The scattering length of the finite-range potential (1 − r²)³ in the s wave, bounded by its Born series

In the continuum in three dimensions, H = −∇² + g v(r) (ħ = 1, mass ½), with v(r) = (1 − r²)³ for r < 1 and v = 0 beyond. At zero energy and ℓ = 0 the radial function R approaches 1 − a/r. How tightly do N Born terms confine a at g = 250 and g = −6.2, and what changes with ℓ = 1?

Bounds are rounded outwards (lower ones down, upper ones up), as is the limit on the eigenvalues x, but coefficients in formulas go to the nearest. Percentages, except shares of μ, come from the printed numbers.

Expand R = Σ(−g)ⁿfₙ from the free solution f₀ = 1. Later orders are bounded and solve −fₙ₊₁″ − 2fₙ₊₁′/r = v fₙ with fₙ₊₁′(1) = −fₙ₊₁(1). Then a = m₀g − m₁g² + m₂g³ − …, with mₙ = fₙ₊₁(1).

v f₀ = 1 − 3r² + 3r⁴ − r⁶
f₁ = 1/8 − r²/6 + 3r⁴/20 − r⁶/14 + r⁸/72
m₀ = 16/315 ≈ 0.05079365
v f₁ = 1/8 − 13r²/24 + 41r⁴/40 − 321r⁶/280 + 2129r⁸/2520 − 341r¹⁰/840 + 19r¹²/168 − r¹⁴/72
f₂ = 17609/1411200 − r²/48 + 13r⁴/480 − 41r⁶/1680 + 107r⁸/6720 − 2129r¹⁰/277200 + 341r¹²/131040 − 19r¹⁴/35280 + r¹⁶/19584
m₁ = 512/109395 ≈ 0.004680287
m₂ ≈ 0.0004450036, m₃ ≈ 0.00004246246, m₄ ≈ 4.053680×10⁻⁶, m₅ ≈ 3.870095×10⁻⁷, m₆ ≈ 3.694856×10⁻⁸

These are moments of a positive measure μ on the eigenvalues x of the Birman–Schwinger kernel K = √v (−∇²)⁻¹ √v, and a = ∫ g dμ/(1 + gx). Here Tr K = 1/8 = 0.125, which exceeds each x, so 0 < x < 1/8. For g > −8, Jensen's inequality for dμ shows that (16g/315)/(1 + 224g/2431) is below a for repulsion and above it for attraction. For x dμ it gives a ≤ 16g/315 − (512g²/109395)/(1 + 0.0950804g). For (1 − 8x)dμ, whose mean is (m₁ − 8m₂)/(m₀ − 8m₁) ≈ 0.0839060, it gives a ≥ 0.0406122g/(1 + 0.0839060g) + 0.0101815g/(1 + g/8). With m₀m₂ − m₁² ≈ 6.9827×10⁻⁷, m₀m₃ − m₁m₂ ≈ 7.4079×10⁻⁸ and m₁m₃ − m₂² ≈ 7.0827×10⁻¹⁰, the two-point Gauss rule sharpens the first formula to (16g/315 + 0.000708333g²)/(1 + 0.106088g + 0.00101432g²). Decimals are shown rounded, while these formulas, the Born sums and the bounds use unrounded ones. The tables use such rules for N moments, fixing nodes at the ends of the range as needed (Radau, Lobatto), and gaps are relative to a as found by direct integration.

At g = 250 the series diverges, its radius being below m₀/m₁ ≈ 10.85:
N | Born sum | lower | upper | gap
1 | 12.70 | 0.393 | 12.7 | 1910%
2 | −279.8 | 0.528 | 3.63 | 482%
3 | 6673 | 0.540 | 0.890 | 54%
4 | −159200 | 0.626 | 0.859 | 36%
5 | 3799000 | 0.627 | 0.656 | 4.5%
6 | −9.069×10⁷ | 0.6423 | 0.656 | 2.1%
7 | 2.164×10⁹ | 0.6424 | 0.64416 | 0.27%
Direct integration (uncertified) gives 0.64368, so the upper bound has 92% of the slack at N = 4. The hard sphere's a ≤ 1 beats the upper bound up to N = 2.

At g = −6.2 the sector has no bound state, since 6.2 < 8:
N | Born sum | lower | upper | gap
1 | −0.3149 | −1.400 | −0.314 | 144%
2 | −0.4948 | −1.115 | −0.734 | 50%
3 | −0.6009 | −0.806 | −0.7531 | 7.0%
4 | −0.6636 | −0.7590 | −0.754618 | 0.58%
5 | −0.7008 | −0.754697 | −0.75463663 | 0.0080%
Direct integration (uncertified) gives −0.75463707, so the four-term sum misses by 12% and the Gauss rule by 0.0025%.

With ℓ = 1, R approaches r − a/r², R/r = Σ(−g)ⁿfₙ, f₀ = 1 and −fₙ₊₁″ − 4fₙ₊₁′/r = v fₙ with fₙ₊₁′(1) = −3fₙ₊₁(1):
v f₀ = 1 − 3r² + 3r⁴ − r⁶
f₁ = 1/24 − r²/10 + 3r⁴/28 − r⁶/18 + r⁸/88
m₀ = 16/3465 ≈ 0.004617605
v f₁ = 1/24 − 9r²/40 + 149r⁴/280 − 1811r⁶/2520 + 5539r⁸/9240 − 569r¹⁰/1848 + 71r¹²/792 − r¹⁴/88
f₂ = 7591/6652800 − r²/240 + 9r⁴/1120 − 149r⁶/15120 + 1811r⁸/221760 − 5539r¹⁰/1201200 + 569r¹²/332640 − 71r¹⁴/188496 + r¹⁶/26752
m₁ = 512/6235515 ≈ 0.00008211030
m₂ ≈ 1.705246×10⁻⁶, m₃ ≈ 3.672720×10⁻⁸
Now Tr K = 1/24 ≈ 0.041667 and Tr K² = 227/415800 ≈ 0.00054594, so 0 < x < 1/42. For g > −42, 0.00187604g/(1 + 0.00897367g) + 0.00274156g/(1 + g/42) ≤ a ≤ 16g/3465 − (512g²/6235515)/(1 + 57928g/2789325). At g = 250 that is 0.243 ≤ a ≤ 0.326, around the integrated 0.2708, a gap of 31% instead of 54%. The Gauss rule (16g/3465 + 0.0000385189g²)/(1 + 0.0261238g + 0.0000952407g²) gives a ≥ 0.2641. Numerically, the largest x is 1/45.75 instead of 1/10.47, and its share of μ 76% instead of 96%.